Onsager's bound for 21 line charges in a round harmonic trap

21 classical line charges (or point vortices) move in a plane: 15 of kind A (charge q = 1, stiffness s = 1), 3 of kind B (charge q = 1, stiffness s = 3) and 3 of kind C (charge q = 1, stiffness s = 8). A pair at distance r has the energy −qq′ ln r, and the trap gives each particle qsρ²/2, where ρ is its distance from the centre. A charge 10 of the same sign is fixed at the centre. Enclose the lowest energy E₀.

Bounds are rounded outwards (lower ones down, upper ones up). Percentage gaps come from the printed bounds.

Onsager's idea is to smear each charge over a disc of radius a. By Newton's theorem that can only lower the repulsions, and it adds the self-energy q²(1/8 − ½ ln a). The result is a charged fluid, whose energy is convex in its density, so it can't lie below the fluid's equilibrium.

The fluid. A layer that encloses the charge y balances at ρ² = y/s, and adds (y/2)(1 − ln(y/s)) per unit charge, whose integral is y²(3/8 − ¼ ln(y/s)). Stiffer kinds lie inside, with empty gaps between them.
kind | y | ρ | energy
C | 10 to 13 | 1.118 to 1.275 | 10.94
B | 13 to 16 | 2.082 to 2.309 | −12.56
A | 16 to 31 | 4 to 5.568 | −383.19
The total is −384.81.

Smearing also raises a particle's trap energy by (1/4)qsa². The two costs are least at a² = q/s, when the disc has the fluid's density, and then total q²(3/8 − ½ ln a). The table uses the unrounded a.
kind | a | cost each | cost in all
A | 1 | 0.375 | 5.63
B | 0.5774 | 0.64965 | 1.95
C | 0.3536 | 0.89486 | 2.68
Subtracting 10.26 gives E₀ ≥ −395.07.

The best of 300 numerical descents gives −395.07 ≤ E₀ ≤ −392.56. Its particles lie at these ρ:
kind | fluid | crystal | 2a | median distance to the nearest particle of any kind
A | 4.00–5.57 | 15 at 4.76–4.83 | 2.00 | 1.93
B | 2.08–2.31 | 3 at 2.13 | 1.15 | 1.85
C | 1.12–1.27 | 3 at 1.20 | 0.71 | 1.85

Overlapping discs account for under 0.1% of the gap (uncertified, from unrounded values): 6 AA pairs within 2.00, the closest at 1.93. The rest is the smeared crystal's energy above the fluid's. Relative to Σq² = 21, the gap is 12%. Other shapes, each at its best size, do no better:
smearing | lower bound | gap
hollow rings | −396.09 | 17%
Gaussian clouds | −395.48 | 14%
discs of one radius, 0.661 | −397.03 | 21%